28 particles with the Coulomb repulsion 1/r in a periodic 3D cell

28 identical classical particles lie in a periodic cell of volume 28, which is a right prism over a 60° rhombus, with c/a = √(8/3). They and their images interact by v(r) = 1/r, in a uniform neutralizing background. Enclose e₀, the least value of the energy per particle e.

Bounds are rounded outwards (lower ones down, upper ones up). Gaps come from the printed bounds.

The edges are 2.705, 2.705, 4.418, and the wave exp(2πik·x) with indices (n₁ n₂ n₃) has k² = q/175.647, where q = 32n₁² + 32n₂² + 9n₃² − 32n₁n₂. Take Ewald's split v = s + w with s = erfc(√π r)/r, and let a hat denote the Fourier transform. Then e = b + ½ Σ s(r) + ½ Σ m ŵ(k). The first sum is over a particle's partners and images, averaged over particles, and the second over k ≠ 0, with m = |Σ exp(2πik·x)|²/784. The constant is b = [−ŝ(0) − w(0)]/2 = −1.5. Both sums are nonnegative, and a particle's own images give 1.32×10⁻¹¹, so e₀ ≥ −1.5000.

A Bravais lattice fits if its reciprocal basis has integer indices with determinant ±28. The best found are:
basis | q | first three r (partners) | ½ Σ s | ½ Σ m ŵ | e, at most
(1 0 4) (2 −1 0) (3 2 0) | 176, 224, 224 | 1.035 (2), 1.07 (2), 1.104 (2) | 0.02881 | 0.03233 | −1.43886
(1 2 3) (2 0 −3) (1 −2 1) | 177, 209, 233 | 0.993 (2), 1.087 (2), 1.117 (2) | 0.02989 | 0.03292 | −1.43719
(1 0 4) (0 2 3) (2 2 −3) | 176, 209, 209 | 1.003 (4), 1.186 (2), 1.211 (4) | 0.0318 | 0.0346 | −1.4336
(1 0 4) (1 −1 −3) (2 3 1) | 176, 177, 233 | 0.945 (2), 1.074 (2), 1.114 (2) | 0.0345 | 0.0374 | −1.4281
The best of 304 numerical descents is lower by 0.00074. A particle's nearest partners average 3.71 at 1.04–1.08, 3.43 at 1.10–1.12, 2.29 at 1.14–1.16, 0.57 at 1.18–1.20, 1.14 at 1.23–1.25 and 0.57 at 1.27, and its verified energy gives e₀ ≤ −1.43960.

Following Delsarte and Yudin, move a function g(x) = Σ g_k cos(2πk·x)/28 from the first sum to the second. Both stay nonnegative if g lies below s summed over images and g_k ≥ −ŵ(k), and the bound rises by [g₀ − g(0)]/2. Linear programs find g, and Taylor bounds on boxes prove the inequality. Gaps are relative to the 0.0604 between b and the upper bound. Unused waves have g_k = 0, so their ½ Σ m ŵ is dropped, which is listed for the best trial on the same scale. The relaxed (dual) optimum can give an unused wave an impossible m ≤ −0.002, and the first with k² < 5.5 is named.
q up to | waves | lower bound | gap | dropped | violated | seconds
41 | 22 | −1.4963 | 94% | 53% | m(1 1 2) = −0.29 | 0.3
128 | 72 | −1.4791 | 65% | 52% | m(2 1 2) = −0.17 | 0.5
209 | 146 | −1.4694 | 49% | 32% | m(3 3 1) = −0.28 | 0.8
425 | 450 | −1.44595 | 11% | 0.12% | m(3 2 5) = −0.064 | 1.6
644 | 832 | −1.44523 | 9.3% | under 0.1% | m(2 2 8) = −0.053 | 8.5
857 | 1272 | −1.44521 | 9.3% | under 0.1% | m(3 3 8) = −0.10 | 9.1
So −1.44521 ≤ e₀ ≤ −1.43960.

Some waves of the best certificate, with m averaged over those related by symmetry (uncertified; 0 means zero within the solvers' tolerance):
indices | number | q | k | ŵ | ŵ + g_k | m, relaxed | m, trial
(0 0 1) | 2 | 9 | 0.226 | 5.29 | 5.27 | 0 | 0
(1 1 0) | 6 | 32 | 0.427 | 0.986 | 0.962 | 0 | 3×10⁻⁵
(0 0 2) | 2 | 36 | 0.453 | 0.816 | 0.787 | 0 | 0
(2 1 1) | 12 | 105 | 0.773 | 0.0814 | 0.0508 | 0 | 0
(1 1 3) | 12 | 113 | 0.802 | 0.0656 | 0.0382 | 0 | 0
(2 2 0) | 6 | 128 | 0.854 | 0.0443 | 0.0198 | 0 | 0.0028
(2 1 2) | 12 | 132 | 0.867 | 0.0400 | 0.0158 | 0 | 0
(2 2 1) | 12 | 137 | 0.883 | 0.0352 | 0.0136 | 0 | 0
(0 0 4) | 2 | 144 | 0.905 | 0.0296 | 0.0123 | 0 | 0.00069
(2 2 2) | 12 | 164 | 0.966 | 0.0181 | 0.0034 | 0 | 0
(1 1 4) | 12 | 176 | 1.001 | 0.0136 | 0 | 0.029 | 0.15
(2 1 3) | 12 | 177 | 1.004 | 0.0133 | 0 | 0.042 | 0
(2 2 3) | 12 | 209 | 1.091 | 0.00637 | 0 | 0.18 | 0
(3 2 0) | 12 | 224 | 1.129 | 0.00454 | 0 | 0.042 | 0.49
(0 0 5) | 2 | 225 | 1.132 | 0.00444 | 0 | 0.062 | 0
(3 2 1) | 24 | 233 | 1.152 | 0.00372 | 0 | 0.17 | 0
(2 1 4) | 12 | 240 | 1.169 | 0.00318 | 0 | 0.21 | 0.19
(1 1 5) | 12 | 257 | 1.210 | 0.00219 | 0 | 0.11 | 0
(3 2 2) | 24 | 260 | 1.217 | 0.00206 | 0 | 0.068 | 0
(2 2 4) | 12 | 272 | 1.244 | 0.00159 | 0.00082 | 0 | 0.19
Over all waves, and from unrounded values, the trial's ½ Σ (ŵ + g_k) m is 38% of the gap, with 16% from (2 2 4), and its pairs' s − g is the rest.

The infinite bcc crystal has e = −1.44423. That lies within the enclosure, so no frustration is proved.